Ground-state phase diagram of the hard-core lattice gas on the triangular lattice

The infinite triangular lattice consists of the integer points (x, y), with metric R² = x² + xy + y². Each site has an occupation n = 0 or 1, and H = Σ V nᵢnⱼ − Σ μ nᵢ, counting each pair once, with couplings labelled by symmetry class. No two particles may form a pair of class 1, 2, 3, 4 or 5.

class | R² | example | pairs per site
1 | 1 | (0,0) to (1,0) | 3
2 | 3 | (0,0) to (1,1) | 3
3 | 4 | (0,0) to (2,0) | 3
4 | 7 | (0,0) to (2,1) | 6
5 | 9 | (0,0) to (3,0) | 3
6 | 12 | (0,0) to (2,2) | 3
8 | 16 | (−3,0) to (1,0) | 3

Bound the ground-state energy per site, E₀, for all real V₆, V₈ and μ.

With spatial averages θ = ⟨n⟩ and P = ⟨nᵢnⱼ⟩, the energy per site is E = −μθ + 3V₆P₆ + 3V₈P₈. An inequality that holds in every state of a small cluster can be averaged over all the cluster's symmetry images. That makes it a linear constraint on these moments in any configuration, periodic or not. Below, a, b, c, … are the values on a cluster's sites, in order, and brackets give the classes of their pairs.

On the right triangle a (0,0), b (4,0), c (0,2) [ac excluded; bc in class 6; ab in 8], the integer N = a−b+c has ⟨N⟩ = θ and ⟨N²⟩ = 3θ − 2P₆ − 2P₈, so N(N−1) ≥ 0 gives L₁ = θ − P₆ − P₈ ≥ 0.
On the 17-site cluster a (1,−1), b (2,−1), c (3,−1), d (0,0), e (1,0), f (2,0), g (3,0), k (−1,1), l (0,1), m (1,1), o (2,1), p (3,1), r (−1,2), s (0,2), t (1,2), u (2,2), v (0,3), add these lines, whose means follow the arrows:
  k + p − (a + b + c + d + e + f + g + l + m + o + r + s + t + u + v) → −13θ
  bv + du + gr − (ap + ck) → P₆
  −3kp → −3P₈
  au + av + cr + cv − (dp + gk + ku + pr) → 0, in a further class 7, with R² = 13
Over 32 allowed states the least sum is −1, so L₂ = 1 − 13θ + P₆ − 3P₈ ≥ 0.

These, with the obvious P₆ ≥ 0 and P₈ ≥ 0, enclose a polytope with 4 vertices. As E is linear, its least value at a vertex bounds E₀ from below.

vertex | k with Lₖ = 0 | θ | P₆ | P₈ | E
I | 1 | 0 | 0 | 0 | 0
II | 1, 2 | 1/12 | 1/12 | 0 | (3V₆ − μ)/12
III | 2 | 1/13 | 0 | 0 | −μ/13
IV | 1, 2 | 1/16 | 0 | 1/16 | (3V₈ − μ)/16

Periodic structures realize these:
I: the empty lattice.
II: particles only at (0,0), with periods (2,2), (−2,4) (12-site 2√3×2√3 cell).
III: particles only where 3x − y ≡ 0 mod 13 (13-site √13×√13 cell).
IV: particles only at (0,0), with periods (4,0), (0,4) (16-site 4×4 cell).

As all 4 are realized, the bound is always exact. A realized vertex is a ground state wherever no adjacent vertex (in brackets) is lower:
I: 3V₆ ≥ μ (II), μ ≤ 0 (III), 3V₈ ≥ μ (IV).
II: μ ≥ 3V₆ (I), μ ≥ 39V₆ (III), 9V₈ + μ ≥ 12V₆ (IV).
III: μ ≥ 0 (I), 39V₆ ≥ μ (II), 13V₈ + μ ≥ 0 (IV).
IV: μ ≥ 3V₈ (I), 12V₆ ≥ 9V₈ + μ (II), 13V₈ + μ ≤ 0 (III).

The last table starts from the box in which each moment has its own range, and admits the Lₖ by cluster size. It counts the region's vertices and those that a structure realizes. The searches whose results were kept took 0.1 s, with candidate clusters and inequalities already listed.

inequalities | vertices | realized | relative volume
none | 8 | 1 | 15000
up to 3 sites | 4 | 1 | 2500
up to 17 sites | 4 | 4 | 1.00